Sums of squares for a spin-½ chain with XXZ and XZ terms

Each site n ∈ ℤ has a spin ½, with Pauli matrices Xₙ, Yₙ, Zₙ, and

H = Σₙ [XₙXₙ₊₁Zₙ₊₂ + 0.25 XₙZₙ₊₁].

Bound the ground-state energy per site, e, by writing H as a constant plus squares.

Bounds are rounded outwards (lower ones down, upper ones up), but values after ≈ are rounded to the nearest. Gaps come from the printed numbers.

Term by term, e ≥ −1.25. Anticommuting terms do better, with a term shared among its translates where that helps: (0.5X₁X₂Z₃ + 0.25X₁Z₂ + 0.5X₂X₃Z₄)² = 0.5625, so e ≥ −0.75.

A square A†A has a nonnegative mean, and a Pauli string's lies in [−1, 1]. Write ≃ for equality once summed over translates.
A = 7 − X₃ + 2X₂Z₃ + X₃Z₄ + 2X₁X₂Z₃ + 3X₂X₃Z₄ + 3X₃X₄Z₅ has A†A = 77 + 8X₁ + 6X₂ − 14X₃ − 2Z₄ + 28X₂Z₃ + 14X₃Z₄ − 6X₄Z₅ − 6X₂Z₄ + 28X₁X₂Z₃ + 42X₂X₃Z₄ + 42X₃X₄Z₅ ≃ 77 − 2Z₁ + 36X₁Z₂ − 6X₁Z₃ + 112X₁X₂Z₃.
B = 8 − X₃ + X₃Z₄ + 2X₁Z₃ + 3X₁X₂Z₃ + 3X₂X₃Z₄ + 4X₃X₄Z₅ has B†B = 104 + 18X₂ − 16X₃ − 2Z₄ + 16X₃Z₄ − 8X₄Z₅ + 32X₁Z₃ − 6X₂Z₄ + 48X₁X₂Z₃ + 48X₂X₃Z₄ + 64X₃X₄Z₅ ≃ 104 + 2X₁ − 2Z₁ + 8X₁Z₂ + 26X₁Z₃ + 160X₁X₂Z₃.
The summand of H is then ≃ (1/152) A†A + (1/608) B†B − 103/152 − (1/304) X₁ + (5/304) Z₁ − (1/304) X₁Z₃, so e ≥ −103/152 − 1/304 − 5/304 − 1/304 = −213/304 ≈ −0.7007.

A better choice:
C = 12 − 2X₃ + iY₁Z₂ + 3X₂Z₃ − 2iY₂Z₃ + 2X₃Z₄ + 6X₁X₂Z₃ + 5X₂X₃Z₄ + 5X₃X₄Z₅ has C†C = 252 + 36X₁ + 20X₂ + 12Z₂ − 48X₃ − 8Z₄ + 24X₁Z₂ + 72X₂Z₃ + 8Y₂Y₃ + 48X₃Z₄ − 20X₄Z₅ − 20X₂Z₄ + 144X₁X₂Z₃ + 6Y₁Y₂Z₃ + 120X₂X₃Z₄ − 8Y₂Y₃Z₄ + 120X₃X₄Z₅ + 10Y₁Y₂X₃Z₄ − 20Y₂Y₃X₄Z₅ ≃ 252 + 8X₁ + 4Z₁ + 124X₁Z₂ + 8Y₁Y₂ − 20X₁Z₃ + 384X₁X₂Z₃ − 2Y₁Y₂Z₃ − 10Y₁Y₂X₃Z₄.
D = 9 − 2X₃ + 2iY₁Z₂ + X₃Z₄ + 2X₁Z₃ + 3X₁X₂Z₃ + 4X₂X₃Z₄ + 4X₃X₄Z₅ has D†D = 135 + 20X₂ − 36X₃ − 4Z₄ + 18X₃Z₄ − 16X₄Z₅ + 36X₁Z₃ − 16X₂Z₄ + 54X₁X₂Z₃ − 8Z₁Z₂Z₃ + 72X₂X₃Z₄ + 72X₃X₄Z₅ + 16Y₁Y₂X₃Z₄ ≃ 135 − 16X₁ − 4Z₁ + 2X₁Z₂ + 20X₁Z₃ + 198X₁X₂Z₃ − 8Z₁Z₂Z₃ + 16Y₁Y₂X₃Z₄.
E = 2 − Y₂Y₃ + X₁Z₃ + X₂X₃Z₄ + X₃X₄Z₅ has E†E = 8 − 4Y₂Y₃ + 4X₁Z₃ + 4X₂X₃Z₄ + 2Z₂Z₃Z₄ + 4X₃X₄Z₅ ≃ 8 − 4Y₁Y₂ + 4X₁Z₃ + 8X₁X₂Z₃ + 2Z₁Z₂Z₃.
The summand of H is then ≃ 0.002 C†C + 0.001 D†D + 0.004 E†E − 0.671 − 0.004 Z₁ + 0.004 X₁Z₃ + 0.002 X₁X₂Z₃ + 0.004 Y₁Y₂Z₃ + 0.004 Y₁Y₂X₃Z₄, so e ≥ −0.689, after subtracting the sizes of the leftover strings.

Matrix-product states of bond dimension χ give e ≤ −0.594 (χ = 2), −0.609 (χ = 4) and −0.611 (χ = 8 to 32). From its unrounded means, the best has ⟨C†C⟩ = 19.7, ⟨D†D⟩ = 16 and ⟨E†E⟩ = 1.35. With their weights these contribute 0.039 + 0.016 + 0.005 = 0.060 to its excess of about 0.078 over −0.689, and the leftover strings the rest. The best product state found has −0.504, which puts the correlation energy at about 0.107. Gaps to −0.611 below are fractions of that.

A semidefinite program finds the best squares built from all strings, of limited length, in a window of sites, with leftover terms of H bounded by their size:

most factors | most sites spanned | window | strings | e ≥ | gap | time
1 | 1 | 4 | 13 | −1.25 | 597% | 0.02 s
1 | 1 | 12 | 37 | −1.25 | 597% | 0.03 s
2 | 2 | 4 | 40 | −0.764 | 143% | 0.04 s
2 | 2 | 10 | 112 | −0.756 | 136% | 0.5 s
2 | 3 | 6 | 100 | −0.682 | 66% | 0.3 s
3 | 3 | 4 | 112 | −0.732 | 113% | 0.2 s
3 | 3 | 6 | 208 | −0.645 | 32% | 3 s
2 | 3 | 10 | 184 | −0.679 | 64% | 3 s

So −0.645 ≤ e ≤ −0.611. The lower bound comes from the row (3, 3, 6), by a separate certificate that is not printed. The row (2, 3, 6) falls from −0.682 to −0.743 when the squares may not use XₙZₙ₊₁ anywhere, −0.741 without Xₙ, −0.737 without XₙZₙ₊₂, −0.727 without YₙZₙ₊₁, −0.689 without ZₙZₙ₊₁, −0.687 without XₙYₙ₊₂, −0.686 without XₙYₙ₊₁ and −0.686 without XₙXₙ₊₁. Other strings, which it uses no more than these, were not tested.

uncertified mean | best row's optimum | trial state
XₙXₙ₊₁Zₙ₊₂ | −0.540 | −0.488
XₙZₙ₊₁ | −0.420 | −0.493
Xₙ | 0.524 | 0.686
Zₙ | −0.222 | −0.406
YₙYₙ₊₁ | 0.461 | 0.363
XₙZₙ₊₂ | −0.299 | −0.384
YₙYₙ₊₁Zₙ₊₂ | −0.003 | −0.069
ZₙZₙ₊₁Zₙ₊₂ | 0.224 | 0.124
YₙYₙ₊₁Xₙ₊₂Zₙ₊₃ | −0.160 | −0.176